Magnetization curves of an Ising model on the trellis lattice, with J₁, J₂, J₂′ and J₅

The infinite trellis lattice has sites (0,0), (0,1), repeated with periods (2,0) and (1,2), with metric R² = x² + 3y². Each site has a spin σ = ±1, and H = Σ J σᵢσⱼ, counting each pair once, with couplings labelled by symmetry class.

class | R² | example | pairs per site
1 | 3 | (0,0) to (0,1) | 1/2
2 | 4 | (1,−1) to (0,0) | 1
2′ | 4 | (0,0) to (2,0) | 1
5 | 13 | (0,0) to (1,2) | 2

Bound the least energy per site E₀ at each magnetization M from 0 to 1, for (J₁, J₂, J₂′, J₅) = (12, 9, −5, 4), (20, 7, 12, −1), (8, 7, 8, 2), (3, 2, 1, 1) and (12, 2, 4, 7).

With spatial averages M = ⟨σ⟩ and C = ⟨σᵢσⱼ⟩, the energy per site is E = (1/2)J₁C₁ + J₂C₂ + J₂′C₂′ + 2J₅C₅. An inequality that holds in every state of a small cluster can be averaged over all the cluster's symmetry images. That makes it a linear constraint on these moments in any configuration, periodic or not. Below, a, b, c, … are the values on a cluster's sites, in order, and brackets give the classes of their pairs. Coexisting domains of two structures attain the chord between their points (M, E). Kanamori's method proves a chord to be E₀ by writing E minus the chord as a sum of nonnegative terms.

For (12, 9, −5, 4), E = 6C₁ + 9C₂ − 5C₂′ + 8C₅. A search of periodic cells suggests these structures, with moments (M, C₁, C₂, C₂′, C₅):
I: σ = −1 only where x ≡ 0 mod 2 (4-site cell); (0, 1, −1, 1, −1); E = −16
II: σ = −1 only where y ≡ 0 mod 3 (6-site cell); (1/3, −1/3, −1/3, 1, −1/3); E = −38/3
III: σ = +1 everywhere; (1, 1, 1, 1, 1); E = 18

On the pair a (0,0), b (1,2) [in class 5], L₁ = ⟨(1−a)(1−b)⟩ = 1 − 2M + C₅ ≥ 0.
On (1,−1), (0,0) [in class 2], L₂ = ⟨(1−a)(1−b)⟩ = 1 − 2M + C₂ ≥ 0.
On the triangle a (0,0), b (0,1), c (1,2) [ab in class 1; bc in 2; ac in 5], ⟨(a+b+c)²⟩ = 3 + 2C₁ + 2C₂ + 2C₅ ≥ 1, as the sum is odd, so L₃ = 1 + C₁ + C₂ + C₅ ≥ 0.
Chord I–II is exact, as E − (10M − 16) = 2L₁ + 3L₂ + 6L₃ + 5(1 − C₂′) ≥ 0.
On (0,0), (0,1) [in class 1], L₄ = ⟨(1−a)(1−b)⟩ = 1 − 2M + C₁ ≥ 0.
Chord II–III is exact, as E − (46M − 28) = 8L₁ + 9L₂ + 6L₄ + 5(1 − C₂′) ≥ 0.

So in a field, with energy E − hM, M = 0 for 0 < h < 10, M = 1/3 for 10 < h < 46 and M = 1 for h > 46. A linear program at fixed M also bounds E₀, starting from the range that the one-site moment leaves each term alone (Fréchet's inequalities). The table gives its bound at the M of I and II as larger clusters are admitted, and the worst gap there, relative to the 16 by which I beats a random arrangement with the same M, which has E = 0.

M | 0 | 1/3 | gap
each term alone (Fréchet) | −28 | −38/3 | 75%
plus L on ≤ 3 sites | −16 | −38/3 | 0

For (20, 7, 12, −1), E = 10C₁ + 7C₂ + 12C₂′ − 2C₅. The candidates are:
IV: σ = −1 only where 2x − y ≡ 0, 3 mod 8 (4-site cell); (0, −1, 0, −1, 0); E = −22
V: σ = −1 only where 2x − y ≡ 0, 1 mod 6 (6-site cell); (1/3, −1/3, −1/3, −1/3, 1/3); E = −31/3
III: M = 1, E = 27

On (0,0), (2,0) [in class 2′], L₅ = ⟨(1−a)(1−b)⟩ = 1 − 2M + C₂′ ≥ 0.
On (1,−2), (0,0), (2,0) [bc in 2′; ab, ac in 5], (b+c−a)² ≥ 1 gives L₆ = 1 + C₂′ − 2C₅ ≥ 0.
On (1,−1), (0,0), (2,0) [ab, ac in 2; bc in 2′], (a+b+c)² ≥ 1 gives L₇ = 1 + 2C₂ + C₂′ ≥ 0.
Chord IV–V is exact, as E − (35M − 22) = 10L₄ + (15/2)L₅ + L₆ + (7/2)L₇ ≥ 0.
Chord V–III is exact, as E − (56M − 29) = 7L₂ + 10L₄ + 11L₅ + L₆ ≥ 0.
So M = 0 for 0 < h < 35, M = 1/3 for 35 < h < 56 and M = 1 for h > 56. At M = 0 the linear program's bound, with Fréchet's inequalities always kept, drops from −22 to −24 without L₆. No other single L matters there.

For (8, 7, 8, 2), E = 4C₁ + 7C₂ + 8C₂′ + 4C₅. The candidates are:
IV: M = 0, E = −12
V: M = 1/3, E = −5
VI: σ = −1 only at (0,0), (2,1), with periods (4,0), (2,4) (8-site cell); (1/2, 0, 0, 0, 0); E = 0
III: M = 1, E = 23

On a (0,0), b (0,1), c (−1,2), d (1,2) [ab in 1; bc, bd in 2; cd in 2′; ac, ad in 5], ⟨(a+b+c+d−1)²⟩ = 5 − 8M + 2C₁ + 4C₂ + 2C₂′ + 4C₅ ≥ 1, so L₈ = 2 − 4M + C₁ + 2C₂ + C₂′ + 2C₅ ≥ 0.
Chord IV–V is exact, as E − (21M − 12) = (1/2)L₄ + 3L₅ + (3/2)L₆ + (7/2)L₈ ≥ 0.
Chord V–VI is exact, as E − (30M − 15) = 3L₂ + 2L₄ + 6L₅ + 2L₈ ≥ 0.
Chord VI–III is exact, as E − (46M − 23) = 4L₁ + 7L₂ + 4L₄ + 8L₅ ≥ 0.
So M = 0 for 0 < h < 21, M = 1/3 for 21 < h < 30, M = 1/2 for 30 < h < 46 and M = 1 for h > 46.

For (3, 2, 1, 1), E = (3/2)C₁ + 2C₂ + C₂′ + 2C₅. The candidates are:
IV: M = 0, E = −5/2
VI: M = 1/2, E = 0
III: M = 1, E = 13/2

Chord IV–VI is exact, as E − (5M − 5/2) = (1/2)L₄ + L₈ ≥ 0.
Chord VI–III is exact, as E − (13M − 13/2) = 2L₁ + 2L₂ + (3/2)L₄ + L₅ ≥ 0.
So M = 0 for 0 < h < 5, M = 1/2 for 5 < h < 13 and M = 1 for h > 13. At M = 0 the linear program's bound drops from −5/2 to −3 without L₈. No other single L matters there.

For (12, 2, 4, 7), E = 6C₁ + 2C₂ + 4C₂′ + 14C₅. The candidates are:
VII: σ = −1 only where x + y ≡ 0 mod 2 (4-site cell); (0, −1, 1, 1, −1); E = −14
VIII: σ = −1 only where 2x + 3y ≡ 0, 5 mod 6 (6-site cell); (1/3, −1/3, 1/3, −1/3, −1/3); E = −22/3
VI: M = 1/2, E = 0
III: M = 1, E = 26

On the sites of L₇, (b+c−a)² ≥ 1 gives L₉ = 1 − 2C₂ + C₂′ ≥ 0.
On a (1,−2), b (1,−1), c (0,0), d (2,0), e (0,1), f (1,2), add these lines, whose means follow the arrows:
  −(a + b + c + d + e + f) → −6M
  ab + ce → 2C₁
  bc + ef → 2C₂
  cd → C₂′
  ac + ad + be + cf + df → 5C₅
Over 2⁶ states the least sum is −4, so L₁₀ = 4 − 6M + 2C₁ + 2C₂ + C₂′ + 5C₅ ≥ 0.
Chord VII–VIII is exact, as E − (20M − 14) = (3/2)L₁ + L₄ + (3/2)L₉ + (5/2)L₁₀ ≥ 0.
Chord VIII–VI is exact, as E − (44M − 22) = 12L₁ + 5L₄ + 3L₅ + L₈ ≥ 0.
Chord VI–III is exact, as E − (52M − 26) = 14L₁ + 2L₂ + 6L₄ + 4L₅ ≥ 0.
So M = 0 for 0 < h < 20, M = 1/3 for 20 < h < 44, M = 1/2 for 44 < h < 52 and M = 1 for h > 52. At M = 0 the linear program's bound drops from −14 to −82/5 without L₉ and −50/3 without L₁₀. No other single L matters there.

The searches whose results were kept took 0.07 s, with candidate clusters and inequalities already listed.